Testing six moments of three qubits

X, Y, Z are Pauli matrices. Does any state have these means?
  (a) ⟨X₁⟩ = −0.4, ⟨X₃⟩ = 0.2, ⟨Z₁⟩ = 0.2, ⟨Z₁X₃⟩ = 0.1, ⟨X₁Z₂Z₃⟩ = 0.9, ⟨Z₁Z₂Z₃⟩ = 0.4
  (b) ⟨X₁⟩ = 0.4, ⟨X₃⟩ = −0.4, ⟨Z₁⟩ = −0.2, ⟨Z₁X₃⟩ = 0.4, ⟨X₁Z₂Z₃⟩ = −0.4, ⟨Z₁Z₂Z₃⟩ = −0.6
  (c) ⟨X₁⟩ = 0.8, ⟨X₃⟩ = 0.1, ⟨Z₁⟩ = 0.5, ⟨Z₁X₃⟩ = 0.3, ⟨X₁Z₂Z₃⟩ = 0.8, ⟨Z₁Z₂Z₃⟩ = 0.2
  (d) ⟨X₁⟩ = 0.8, ⟨X₃⟩ = 0.2, ⟨Z₁⟩ = 0.1, ⟨Z₁X₃⟩ = 0.3, ⟨X₁Z₂Z₃⟩ = 0.2, ⟨Z₁Z₂Z₃⟩ = −0.6

(a) For A = x₁·Z₂X₃ + x₂·X₁Z₃ + x₃·iX₁Y₃ + x₄·iZ₁Y₃ + x₅·Y₁Y₃ with real x, every state has ⟨A†A⟩ = xᵀMx ≥ 0. Here Mᵢⱼ is the real part of ⟨Oᵢ†Oⱼ⟩, for the operators O in A:
  M₁₁ = 1; M₁₂ = 0; M₁₃ = −⟨X₁Z₂Z₃⟩; M₁₄ = −⟨Z₁Z₂Z₃⟩; M₁₅ = 0
  M₂₂ = 1; M₂₃ = ⟨X₃⟩; M₂₄ = 0; M₂₅ = ⟨Z₁X₃⟩
  M₃₃ = 1; M₃₄ = 0; M₃₅ = ⟨Z₁⟩
  M₄₄ = 1; M₄₅ = −⟨X₁⟩
  M₅₅ = 1
With the given numbers, M = [[1, 0, −0.9, −0.4, 0], [0, 1, 0.2, 0, 0.1], [−0.9, 0.2, 1, 0, 0.2], [−0.4, 0, 0, 1, 0.4], [0, 0.1, 0.2, 0.4, 1]]. No principal 2 × 2 minor is negative. Completing squares,
  10xᵀMx = (2/5)(−2x₁ + 5x₄ + 2x₅)² + (1/10)(10x₂ + 2x₃ + x₅)² + (3/80)(−15x₁ + 16x₃ + 3x₅)² + (1/50960)(263x₁ + 637x₅)² − (1777/1274)x₁².

The squared forms are independent, so a negative coefficient makes xᵀMx negative for some x, and no state has these means. For example, A = 2Z₂X₃ + 2iX₁Y₃ + iZ₁Y₃ − Y₁Y₃ demands 10 − 8⟨X₁Z₂Z₃⟩ − 4⟨Z₁Z₂Z₃⟩ − 4⟨Z₁⟩ + 2⟨X₁⟩ ≥ 0, but 10 − 8·0.9 − 4·0.4 − 4·0.2 + 2·(−0.4) = −0.4.

(b) With the given numbers, M = [[1, 0, 0.4, 0.6, 0], [0, 1, −0.4, 0, 0.4], [0.4, −0.4, 1, 0, −0.2], [0.6, 0, 0, 1, −0.4], [0, 0.4, −0.2, −0.4, 1]]. Completing squares,
  5xᵀMx = (1/5)(5x₁ + 2x₃ + 3x₄)² + (1/5)(5x₂ − 2x₃ + 2x₅)² + (1/20)(−3x₃ + 8x₄ − 5x₅)² + (1/1180)(59x₃ − 19x₅)² + (156/59)x₅².

No square has a negative coefficient, which proves nothing by itself. But the means are those of 2|↑↑↓⟩ − 2|↓↑↑⟩ + |↓↑↓⟩ + |↓↓↑⟩ (with Z = 1 on ↑), of squared norm 10.

(c) With the given numbers, M = [[1, 0, −0.8, −0.2, 0], [0, 1, 0.1, 0, 0.3], [−0.8, 0.1, 1, 0, 0.5], [−0.2, 0, 0, 1, −0.8], [0, 0.3, 0.5, −0.8, 1]]. Completing squares,
  10xᵀMx = (2/5)(5x₁ − 4x₃ − x₄)² + (4/15)(−x₃ + 6x₄ − 5x₅)² + (1/10)(10x₂ + x₃ + 3x₅)² + (1/2190)(101x₃ + 73x₅)² − (104/73)x₃².

No state has these means: A = 2Z₂X₃ + X₁Z₃ + 3iX₁Y₃ − 2iZ₁Y₃ − 3Y₁Y₃ demands 27 − 12⟨X₁Z₂Z₃⟩ + 8⟨Z₁Z₂Z₃⟩ + 6⟨X₃⟩ − 6⟨Z₁X₃⟩ − 18⟨Z₁⟩ − 12⟨X₁⟩ ≥ 0, but 27 − 12·0.8 + 8·0.2 + 6·0.1 − 6·0.3 − 18·0.5 − 12·0.8 = −0.8.

(d) With the given numbers, M = [[1, 0, −0.2, 0.6, 0], [0, 1, 0.2, 0, 0.3], [−0.2, 0.2, 1, 0, 0.1], [0.6, 0, 0, 1, −0.8], [0, 0.3, 0.1, −0.8, 1]]. Completing squares,
  10xᵀMx = (2/5)(5x₁ − x₃ + 3x₄)² + (1/10)(10x₂ + 2x₃ + 3x₅)² + (1/40)(3x₃ + 16x₄ − 20x₅)² + (1/14360)(359x₃ + 76x₅)² − (935/718)x₅².

No state has these means: A = 2Z₂X₃ + X₁Z₃ − 3iZ₁Y₃ − 3Y₁Y₃ demands 23 + 12⟨Z₁Z₂Z₃⟩ − 6⟨Z₁X₃⟩ − 18⟨X₁⟩ ≥ 0, but 23 + 12·(−0.6) − 6·0.3 − 18·0.8 = −0.4.